The one-dimensional exponential model of [Li–He–H]²⁺

Four electrons on a continuous line repel by w(r) = exp(−r/2), in atomic units. Fixed nuclei of charges 3, 2 and 1 at x = −2, 0 and 2 attract each with v(x) = −3 exp(−|x + 2|/2) − 2 exp(−|x|/2) − exp(−|x − 2|/2). E is the lowest singlet, and E′ the lowest triplet. Nuclear repulsion is not included.

Bounds, including those on v, orbital energies and Onsager's cost, are rounded outwards (lower ones down, upper ones up). Gaps and the percentage recovered come from the printed numbers.

Cutting the line at ±11 with Neumann conditions can only lower E, and v ≥ −0.044 outside. With one, two, three or four electrons out there, their repulsion dropped and the rest bounded as below, the energy is at least −7.367 − 0.044 = −7.411, −5.699 − 2 × 0.044 = −5.787, −3.157 − 3 × 0.044 = −3.289 or −4 × 0.044 = −0.176. So a lower bound for |x| < 11 holds on the whole line, up to −7.411.

At the nuclei, v(−2) = −3 − 2 exp(−1) − exp(−2) = −3.871, v(0) = −3 exp(−1) − 2 − exp(−1) = −3.472 and v(2) = −3 exp(−2) − 2 exp(−1) − 1 = −2.142. Inside the cuts, orbitals 1 to 4 have energies of at least −3.157, −2.537, −1.810, −1.327. Dropping w gives E ≥ −2 × 3.157 − 2 × 2.537 = −11.388.

Onsager: w is positive definite, so the four electrons with countercharges 1.6, 1.3 and 0.5 at −2, 0 and 2 have energy ≥ 0, self-terms included. In place of their repulsion, v becomes −1.4 exp(−|x + 2|/2) − 0.7 exp(−|x|/2) − 0.5 exp(−|x − 2|/2), at a cost of ½(4 + 1.6² + 1.3² + 0.5²)w(0) + 2.73w(2) + 0.8w(4) ≤ 5.363. The new levels inside the cuts give E ≥ −2 × 1.279 − 2 × 0.865 − 5.363 = −9.651, recovering 62% of w's effect (about 2.81).

A preliminary trial state gives E ≤ −8.57. Bazley's inequality w ≥ P[P(w + c)⁻¹P]⁻¹P − c holds for any projection P and shift c > 0. If P keeps the orbital products with energy under the cutoff −8.57 + 6c, all others stay at or above −8.57, and a finite matrix gives the bound. Projected singly, the pairs in the orbitals (1,1,2,2), even or odd under exchange, would trade means for harmonic means:
pair | number | ⟨w⟩ | 1/⟨1/(w + 0.1)⟩ − 0.1
(1,1) even | 1 | 0.647 | 0.578
(1,2) odd | 3 | 0.528 − 0.127 ≈ 0.401 | 0.352
(1,2) even | 1 | 0.528 + 0.127 ≈ 0.655 | 0.576
(2,2) even | 1 | 0.523 | 0.400
First order is about −11.388 + 0.647 + 3 × 0.401 + 0.655 + 0.523 ≈ −8.360. The cutoff −7.97 keeps 45 singlets and gives −8.597. The best trial state's main configurations in the first eight orbitals have these uncertified weights.
orbitals | energy | in that matrix's lowest state | in the best trial state
(1,1,2,2) | −2 × 3.157 − 2 × 2.537 = −11.388 | 0.7968 | 0.7897
(1,1,2,4) | −2 × 3.157 − 2.537 − 1.327 = −10.178 | 0.0824 | 0.0858
(1,1,2,3) | −2 × 3.157 − 2.537 − 1.810 = −10.661 | 0.0613 | 0.0631
(1,2,2,3) | −3.157 − 2 × 2.537 − 1.810 = −10.041 | 0.0507 | 0.0505
(1,1,3,3) | −2 × 3.157 − 2 × 1.810 = −9.934 | 0.0038 | 0.0041
(1,2,2,4) | −3.157 − 2 × 2.537 − 1.327 = −9.558 | 0.0012 | 0.0013
(1,2,3,3) | −3.157 − 2.537 − 2 × 1.810 = −9.314 | 0.0011 | 0.0012
all others | – | 0.0027 | 0.0043

Rayleigh–Ritz with walls at ±11 gives upper bounds, and gaps are relative to w's effect, 2.81.
c | cutoff | Neumann states | lower | upper | gap | time
0.1 | −7.97 | 45 | −8.597 | −8.570 | 0.96% | 0.16 s
0.3 | −6.77 | 137 | −8.5829 | −8.5730 | 0.35% | 0.28 s
0.7 | −4.37 | 808 | −8.5772 | −8.5739 | 0.12% | 1.2 s
With fewer states, Neumann cuts at ±4 give −8.640 inside but only −8.821 outside, and walls there give −8.510. Neumann cuts at ±6 give −8.578 inside and −7.889 outside, and walls there give −8.573. Altogether −8.5772 ≤ E ≤ −8.5739.

The same method encloses the other state.
state | bound without w (inside the cuts) | main orbitals and weight | lower | upper | minus E
lowest triplet | −10.661 | (1,1,2,3), 76% | −8.1947 | −8.1920 | [0.3792, 0.3852]

Moving the three nuclei gives:
spacings | nuclear repulsion | that plus E | E′ − E
1, 1 | 8w(1) + 3w(2) = 5.9559 | [−4.1716, −4.1672] | [0.5206, 0.5313]
1.5, 1.5 | 8w(1.5) + 3w(3) = 4.4483 | [−4.8852, −4.8814] | [0.4572, 0.4663]
2, 2 | 8w(2) + 3w(4) = 3.34904 | [−5.2282, −5.2248] | [0.3792, 0.3852]
2.5, 2.5 | 8w(2.5) + 3w(5) = 2.5383 | [−5.3893, −5.3843] | [0.3080, 0.3214]
3.5, 3.5 | 8w(3.5) + 3w(7) = 1.4808 | [−5.4855, −5.4758] | [0.2185, 0.2366]
The total falls at each step outwards.